Lower bounds from spin-reflection positivity for an acyclic C₁₁H₁₃ radical in the Pariser–Parr–Pople model

The molecule is C₁₁H₁₃, with the SMILES [CH2]C=CC(=C)C=C(C=C)C=C. Its 11 carbons, numbered in that order, have one π orbital each, and the 10 bonds are 1–2–3–4–5, 6–7–8–9, 10–11, 4–6 and 7–10. The Hamiltonian is H = −t Σ hᵢⱼ + U Σ nᵢ↑nᵢ↓ + Σ Vᵢⱼ(nᵢ − 1)(nⱼ − 1), where hᵢⱼ = Σσ (c†ᵢσ cⱼσ + h.c.) hops along a bond. Here t = 2.4 eV and U = 11.26 eV. The geometry is idealized as flat, with bonds of 1.4 Å and 120° angles; 1–2–3–4, 2–3–4–6, 3–4–6–7, 4–6–7–8, 10–7–8–9 and 6–7–10–11 are trans. The last sum has each pair of atoms once. At r Å apart, Vᵢⱼ is Ohno's form U/√(1 + (Ur/14.4)²) rounded to 0.01 eV, which at the shortest distances gives 7.59 eV at 1.40 Å, 5.25 eV at 2.425 Å and 4.68 eV at 2.80 Å.

E(M) is the lowest energy of this finite lattice model with 11 π electrons and Sᶻ = M, that is, with total spin at least M. We certify these energies and the spin gap.

Bounds are rounded outwards (lower ones down, upper ones up), unless marked ≈. Differences and percentages come from the printed numbers, and errors marked < are rounded up.

Atoms 1, 3, 5, 6, 8 and 10 form one sublattice, against five in the other, and we start from half the difference, M = 1/2. Exchange particles and holes for the down spins, with a sign on one sublattice. A state becomes a 462×462 matrix W, indexed by the occupations a of six up electrons and b of six down holes. H acts as L(W) = TW + WT + D∘W, where T is the spinless hopping, ∘ multiplies entries, and D(a, b) = ½Σᵢⱼ Vᵢⱼ(aᵢ − bᵢ)(aⱼ − bⱼ) with Vᵢᵢ = 11.26 eV. Moving one electron from atom 1 to 2 costs D = 11.26 − 7.59 = 3.67 eV. The matrix V has no eigenvalue below 1.84 eV, so the cross term −a·Vb is minus a Gram matrix.

Replacing a Hermitian W by |W| can't raise that term and changes no other, so some lowest state has W₀ ⪰ 0 (Lieb). If W ≻ 0 and L(W) ⪰ eW, then E(1/2) tr(W₀W) = tr(W₀L(W)) ≥ e tr(W₀W). This matrix form of Barta's bound needs only 462×462 factorizations for 213,444 amplitudes. The Hückel levels are ±5.086, ±4.157, ±2.782, ±2.400, ±0.977 and 0 eV. W = 1 has L(W) = 2T, so the lowest six give e ≈ 2×(−15.402) = −30.804 eV. The best determinant found gives −20.21925 eV and a converged Lanczos vector −21.70218 eV. Errors below are measured from the latter, as shares of the correlation energy between the two, 1.48293 eV.

The matrix exp(−βT) is a projected spin-density-wave state, and multiplying its entries by exp(−gD), a Jastrow factor, keeps it positive (β and g are in 1/eV). With tr W² = 1 and δ = 10⁻⁷ added to the diagonal, the largest e and the Rayleigh quotient bracket E(1/2) (a dash is below −100):

β | g = 0 | g = 0.02 | g = 0.05 | g = 0.07 | g = 0.1
0.3 | [−28.7, −19.3] | [−23.9, −19.0] | [−23.6, −18.5] | [−23.8, −18.0] | [−24.3, −17.1]
0.5 | [–, −20.4] | [−66, −20.6] | [−24.9, −20.75] | [−22.60, −20.6] | [−23.2, −20.2]
0.7 | [–, −20.3] | [–, −20.77] | [−39, −21.17] | [−25.0, −21.25] | [−23.1, −21.12]
1.5 | [–, −19.7] | [–, −20.3] | [−67, −21.09] | [−47, −21.36] | [−35, −21.50]
3 | [–, −19.5] | [–, −20.2] | [−98, −20.97] | [–, −21.28] | [–, −21.46]
10 | [–, −19.4] | [–, −20.1] | [–, −20.93] | [–, −21.24] | [–, −21.44]

The best lower bound here, at β = 0.5 and g = 0.07, errs by 61%, and the best upper bound, at β = 1.5 and g = 0.1, by 14%. The latter state's own lower bound is worse than that of W = 1. Lanczos vectors grown from W = 1 needn't be positive, so δ is tuned for their lower bounds.

steps | least eigenvalue of W | δ | E(1/2) ≥ | error | E(1/2) ≤ | error
4 | −0.04 | 0.1 | −25.69 | 269% | −17.594 | 277%
8 | −0.02 | 0.1 | −23.15 | 98% | −21.166 | 36%
12 | −0.01 | 0.1 | −25.36 | 247% | −21.606 | 6.5%
16 | −0.004 | 0.1 | −25.80 | 276% | −21.690 | 0.82%
24 | −2×10⁻⁴ | 0.003 | −22.71 | 68% | −21.70193 | 0.017%
32 | −10⁻⁵ | 10⁻⁴ | −21.787 | 5.7% | −21.70218 | <0.0007%

After 104 Lanczos steps, W's eigenvalues begin 0.900, 0.233, 0.189, 0.160 and 0.144, and eight of the 462 are below 10⁻⁷. With δ = 10⁻⁹ it proves −21.70219 ≤ E(1/2) ≤ −21.70218 eV, in 3.1 s. Other sectors go the same way.

M | size of W | free electrons | E(M) ≥ | E(M) ≤ | E(M) − E(M − 1)
1/2 | 462 | −30.804 | −21.7022 | −21.7021 | –
3/2 | 330 | −28.850 | −20.2780 | −20.2779 | [1.4241, 1.4243]
5/2 | 165 | −24.050 | −16.9224 | −16.9223 | [3.3555, 3.3557]
7/2 | 55 | −18.486 | −12.8348 | −12.8347 | [4.0875, 4.0877]
9/2 | 11 | −10.172 | −6.8792 | −6.8791 | [5.9555, 5.9557]
11/2 | 1 | 0.000 | 0.0000 | 0.0000 | [6.8791, 6.8792]

So the ground state is a doublet, and the lowest state of higher spin is 1.4241 to 1.4243 eV above it, against 1.954 eV for free electrons.